Borromean windows of AABB and its parts, in two-Yukawa wells

Particles move in the three-dimensional continuum at zero total momentum, with H = Σkᵢpᵢ² + gΣxᵢⱼ v(rᵢⱼ), p = −i∇ and v(r) = exp(−2r)/r − exp(−r)/r. Here k = ħ²/2m is 1/5 for A and 1 for B, and x is 0 for AA, 1 for AB and 0 for BB. Like particles are bosons. For AAB, ABB and AABB, numbered as written, bound the critical g above which H has negative spectrum. Which can be bound while none of their parts is?

Bounds are rounded outwards (lower ones down, upper ones up), which can only narrow a proved window. The table's ratios come from the printed bounds, and are also rounded outwards.

Counting nodes at zero energy shows that p² + gv first binds at g₀ ∈ [2.9232, 2.9233]. So a pair binds at g₀(kᵢ + kⱼ)/x, which is in [3.507, 3.508] for AB.
If the kinetic energy T is at least Σaᵢⱼpᵢⱼ², with each pᵢⱼ conjugate to rᵢⱼ, then H ≥ 0 for g ≤ g₀ min(a/x). The naive shares (kᵢ + kⱼ)/(number of bodies − 1) drop each pair's overall motion, and Hall and Post's (kᵢ + kⱼ)(mᵢ + mⱼ)/Σm do not. Better still, take a simplex with squared edges Dᵢⱼ, put (Dⱼₗ − Dᵢₗ)/2Dᵢⱼ of each spectator's pₗ into pᵢⱼ, match T whenever pᵢ = −pⱼ and the rest vanish, and tune D until a is nearly proportional to x. Shares and their equations are exact rationals, used unrounded, and decimals of a/x are rounded down. In the other direction, a trial state has negative energy above g = ⟨T⟩/⟨−Σxv⟩.

AAB. For AB, the naive a/x = 3/5 gives 1.753, and Hall and Post's 0.6545 gives 1.913. Edges D₁₂ = 24 and D₁₃ = 26 give p₁₂ = (p₁ − p₂)/2 and p₁₃ = (p₁ − p₃)/2 + (1/26)p₂. Matching needs
a₁₂ + 0.4260 a₁₃ ≈ 0.4
(1/4) a₁₂ + 1.2899 a₁₃ ≈ 1.2
so T = 0.004 p₁₂² + 0.9295 (p₁₃² + p₂₃²). Now a/x ≥ 0.9295, and nothing binds up to 2.717. A Gaussian with ⟨r²⟩ ≈ (7.65, 8.26) has ⟨T⟩ ≤ 0.5078 and ⟨Σxv⟩ ≤ −0.1223, so its energy is negative from g = 4.153.

ABB. For AB, the naive a/x = 3/5 gives 1.753, and Hall and Post's 36/35 gives 3.006. Edges D₁₂ = 35 and D₂₃ = 64 give p₁₂ = (p₁ − p₂)/2 + (29/70)p₃ and p₂₃ = (p₂ − p₃)/2. Matching needs
(1234/1225) a₁₂ + (1/4) a₂₃ = 6/5
(2048/1225) a₁₂ + a₂₃ = 2
so T = (1715/1444) (p₁₂² + p₁₃²) + (26/1805) p₂₃². Now a/x ≥ 1.187, and nothing binds up to 3.469. A Gaussian with ⟨r²⟩ ≈ (8.26, 15.1) has ⟨T⟩ ≤ 0.6495 and ⟨Σxv⟩ ≤ −0.1223, so its energy is negative from g = 5.311.

AABB. For AB, the naive a/x = 2/5 gives 1.169, and Hall and Post's 3/5 gives 1.753. Edges D₁₂ = 54, D₁₃ = 77 and D₃₄ = 121 give p₁₂ = (p₁ − p₂)/2, p₁₃ = (p₁ − p₃)/2 + (23/154)p₂ + (2/7)p₄ and p₃₄ = (p₃ − p₄)/2. Matching needs
a₁₂ + 0.4918 a₁₃ ≈ 0.4
(1/4) a₁₂ + 1.4862 a₁₃ + (1/4) a₃₄ ≈ 1.2
(121/49) a₁₃ + a₃₄ = 2
so T ≈ 0.004364 p₁₂² + 0.8044 (p₁₃² + p₁₄² + p₂₃² + p₂₄²) + 0.01355 p₃₄². Now a/x ≥ 0.8044, and nothing binds up to 2.351. A Gaussian with ⟨r²⟩ ≈ (5.81, 8.26, 13.0) has ⟨T⟩ ≤ 0.8810 and ⟨Σxv⟩ ≤ −0.2447, so its energy is negative from g = 3.601.

Sums of correlated Gaussians (their number and time in brackets) give upper bounds. A cluster also has negative spectrum once any part of it does, which gives the better upper bound 3.508 for ABB (from AB). The last column is the critical g relative to the g at which one of the cluster's pairs first binds, so it is at most 1.
cluster | critical g ≥ | ≤, small basis | ≤, large basis | ratio
AAB | 2.717 | 3.188 (8, 0.2 s) | 3.173 (32, 1.5 s) | [0.774, 0.905]
ABB | 3.469 | 3.525 (8, 0.1 s) | 3.513 (32, 1.1 s) | [0.988, 1.000]
AABB | 2.351 | 2.886 (10, 0.5 s) | 2.875 (48, 11 s) | [0.670, 0.820]
AAB is bound with no bound part for 3.173 < g ≤ 3.507. For ABB no window below the pair's 3.507 is proved. AABB has negative spectrum before any pair does, but AAB is only excluded up to 2.717, so which of them binds first is undecided.